13 repelling beads joined by 21 springs

Classical beads a to m move in three dimensions. Each of the springs ab, ah, aj, bc, bg, cd, cl, cm, de, dk, ef, el, em, fg, fi, gh, hi, ij, jk, kl, km has the energy r²/2, and each of the 78 pairs of beads adds 1/r, r being their distance. Springs can cross. Enclose the lowest energy E₀.

Bounds are rounded outwards (lower ones down, upper ones up), the best c down, and energies in other dimensions up. Unless stated otherwise, gaps come from the printed bounds.

For any w > 0, 1/r ≥ m(w) − wr²/2 with m = (3/2)w^(1/3), and equality at w = 1/r³. Giving each pair a weight w leaves Σ m(w) plus a quadratic form in the positions, with the matrix Ω = L − L(w), where L is the springs' graph Laplacian and L(w) that of the weights. So Ω ⪰ 0 proves E₀ ≥ Σ m(w).

Equal weights. The degrees are 3, 3, 4, 3, 4, 3, 3, 3, 3, 3, 4, 3, 3, and det(λ − L) = λ(λ − 3)³(λ³ − 13λ² + 46λ − 26)(λ³ − 10λ² + 31λ − 29)². Its lowest nonzero root, 0.6941, must cover the eigenvalue 13w of L(w), so w = 0.05339 (rounded down) and E₀ ≥ 44.05.

Paths. There are 21, 30, 21, 6 pairs at graph distances D = 1, 2, 3, 4. Try w = c/D³. By Cauchy–Schwarz a pair's r² is at most D times the sum of r² along a shortest path, so it loads each spring there by c/D², shared equally among such paths. The loads, divided by c, are
bc ef jk: 1 + 5/4 + 6/9 + 2/16 = 3.0417
ab aj bg fg fi ij: 1 + 3/4 + (7/2)/9 + (6/5)/16 = 2.2139
cd cl cm de dk el em kl km: 1 + (7/3)/4 + 2/9 + (11/15)/16 = 1.8514
ah gh hi: 1 + 2/4 + 2/9 + (7/5)/16 = 1.8097
Loads up to 1 keep Ω ⪰ 0, so c ≈ 0.3288. The unrounded c gives m ≈ 1.0353, 0.5176, 0.3451, 0.2588 and E₀ ≥ 46.06. Testing Ω directly allows c = 0.4747, for 52.07.

Free weights. E is convex in the Gram matrix of the beads, so its minimum in 12 dimensions is easy to find, and its unrounded distances give the best w, here rounded down.
pairs | D | r | w | m | r in 3D
ab aj bg fg fi ij | 1 | 1.385 | 0.376 | 1.0826 | 1.38
ah gh hi | 1 | 1.242 | 0.522 | 1.2078 | 1.24
bc ef jk | 1 | 1.718 | 0.197 | 0.8728 | 1.71
cd cl cm de dk el em kl km | 1 | 1.263 | 0.496 | 1.1874 | 1.04–1.70
ac ak cg eg ei ik | 2 | 2.680 | 0.0519 | 0.5595 | 2.66
ag ai gi | 2 | 1.721 | 0.196 | 0.8713 | 1.71
bd bl bm df dj fl fm jl jm | 2 | 2.588 | 0.0576 | 0.5793 | 2.56–3.01
bf bj fj | 2 | 2.089 | 0.109 | 0.7165 | 2.07
bh fh hj | 2 | 1.977 | 0.129 | 0.7579 | 1.97
ce ck ek | 2 | 1.523 | 0.283 | 0.9848 | 1.50
dl dm lm | 2 | 1.346 | 0.41 | 1.1143 | 1.22
ad al am dg di gl gm il im | 3 | 3.232 | 0.0296 | 0.4640 | 3.17–3.49
af bi gj | 3 | 2.348 | 0.0772 | 0.6387 | 2.33
be bk cf cj ej fk | 3 | 2.477 | 0.0658 | 0.6056 | 2.45
ch eh hk | 3 | 3.370 | 0.0261 | 0.4449 | 3.35
ae ci gk | 4 | 3.131 | 0.0325 | 0.4787 | 3.11
dh hl hm | 4 | 3.800 | 0.0182 | 0.3946 | 3.97
Ω has the diagonal 1.032, 1.322, 1.455, 0.412, 1.455, 1.322, 1.032, 0.914, 1.032, 1.322, 1.455, 0.412, 0.412, and exact elimination finds only the positive pivots 1.03, 0.945, 0.822, 0.166, 0.670, 0.550, 0.204, 0.01, 0.009, 0.007, 0.006, 0.001. So E₀ ≥ 59.00. Weights of 14 digits (0.02 s) give 59.03, and with the best of 150 descents in 3D,
59.03 ≤ E₀ ≤ 59.82.

Relative to the upper bound, the gap is 26% with equal weights, 23% with paths, 13% with the best c and 1.3% with free weights. The relaxed optimum spans 5 dimensions (numerically), with Σx² = 22.6, 4.82, 4.82, 0.906, 0.906 along its principal axes. The trial has Σx² = 24.4, 5.47, 5.47. Of the gap, from unrounded values, 9.7% is the quadratic form Ω, and the tangents lose 90.3%, led by the rows of cd (78.0%), bd (5.4%) and dl (4.1%). The best energies found in 1D (84.16) and in 2D (62.96) obey the same bound.